Three electrons in a triple well, in one dimension

Three electrons (ħ = m = 1) move in the continuum on the whole line, in the potential v(x) = −6/cosh²(x + 2.5) − 6.5/cosh²(x) − 6/cosh²(x − 2.5). They have the softened Coulomb repulsion w(r) = 1/√(r² + 0.25). E is the lowest doublet, and E′ the lowest quartet.

Bounds, including those on v, orbital energies and Onsager's cost, are rounded outwards (lower ones down, upper ones up). Gaps and the percentage recovered come from the printed numbers.

Cutting the line at ±6 with Neumann conditions can only lower E, and v ≥ −0.023 outside. With one, two or three electrons out there, their repulsion dropped and the rest bounded as below, the energy is at least −9.831 − 0.023 = −9.854, −5.415 − 2 × 0.023 = −5.461 or −3 × 0.023 = −0.069. So a lower bound for |x| < 6 holds on the whole line, up to −9.854.

Inside the cuts, orbitals 1 to 5 have energies of at least −5.415, −4.797, −4.755, −3.282, −2.554. Dropping w gives E ≥ −2 × 5.415 − 4.797 = −15.627.

Onsager: w is positive definite, so the three electrons with countercharges 0.7, 1.1 and 0.7 at −2.5, 0 and 2.5 have energy ≥ 0, self-terms included. In place of their repulsion, v gains 0.7w(|x + 2.5|) + 1.1w(|x|) + 0.7w(|x − 2.5|), at a cost of ½(3 + 0.7² + 1.1² + 0.7²)w(0) + 1.54w(2.5) + 0.49w(5) ≤ 5.892. The new levels inside the cuts give E ≥ −2 × 3.210 − 3.073 − 5.892 = −15.385, recovering 14% of w's effect (about 1.71).

A preliminary trial state gives E ≤ −13.91. Bazley's inequality w ≥ P[P(w + c)⁻¹P]⁻¹P − c holds for any projection P and shift c > 0. If P keeps the orbital products with energy under the cutoff −13.91 + 3c, all others stay at or above −13.91, and a finite matrix gives the bound. Projected singly, the pairs in the orbitals (1,1,2), even or odd under exchange, would trade means for harmonic means:
pair | number | ⟨w⟩ | 1/⟨1/(w + 0.15)⟩ − 0.15
(1,1) even | 1 | 1.381 | 1.189
(1,2) odd | 1.5 | 0.470 − 0.029 ≈ 0.441 | 0.408
(1,2) even | 0.5 | 0.470 + 0.029 ≈ 0.499 | 0.438
First order is about −15.627 + 1.381 + 1.5 × 0.441 + 0.5 × 0.499 ≈ −13.335. The cutoff −13.46 keeps eleven doublets and gives −13.959. The best trial state's main configurations in the first eight orbitals have these uncertified weights.
orbitals | energy | in that matrix's lowest state | in the best trial state
(1,2,3) | −5.415 − 4.797 − 4.755 = −14.967 | 0.7871 | 0.7972
(1,1,2) | −2 × 5.415 − 4.797 = −15.627 | 0.1973 | 0.1829
(2,3,3) | −4.797 − 2 × 4.755 = −14.307 | 0.0143 | 0.0109
(1,3,4) | −5.415 − 4.755 − 3.282 = −13.452 | left out | 0.0047
(1,2,5) | −5.415 − 4.797 − 2.554 = −12.766 | left out | 0.0015
(1,1,4) | −2 × 5.415 − 3.282 = −14.112 | 0.0013 | 0.0015
(2,3,5) | −4.797 − 4.755 − 2.554 = −12.106 | left out | 0.0003
all others | – | under 0.0005 | 0.0010

Rayleigh–Ritz with walls at ±6 gives upper bounds, and gaps are relative to w's effect, 1.71.
c | cutoff | Neumann states | lower | upper | gap | time
0.15 | −13.46 | 11 | −13.959 | −13.899 | 3.5% | 30 ms
0.7 | −11.81 | 33 | −13.9226 | −13.9159 | 0.39% | 50 ms
1.5 | −9.41 | 92 | −13.91900 | −13.91804 | 0.056% | 70 ms
3 | −4.91 | 362 | −13.91847 | −13.91827 | 0.012% | 0.17 s
5 | 1.09 | 1043 | −13.918368 | −13.918315 | 0.0031% | 1.1 s
With fewer states, Neumann cuts at ±3 give −14.942 inside but only −15.207 outside, and walls there give −12.719. Neumann cuts at ±4 give −13.945 inside and −10.936 outside, and walls there give −13.895. Altogether −13.918368 ≤ E ≤ −13.918315.

The same method encloses the other state.
state | bound without w (inside the cuts) | main orbitals and weight | lower | upper | minus E
lowest quartet | −14.967 | (1,2,3), 99% | −13.8760063 | −13.8759979 | [0.0423087, 0.0423701]

Other repulsions give:
w | E | E′ − E
0.1/√(r² + 0.25) | [−15.39695, −15.39684] | [0.54317, 0.54329]
0.25/√(r² + 0.25) | [−15.06678, −15.06629] | [0.37763, 0.37813]
0.5/√(r² + 0.25) | [−14.57784, −14.57699] | [0.16136, 0.16223]
1.5/√(r² + 0.25) | [−13.36551, −13.36542] | [0.02172, 0.02184]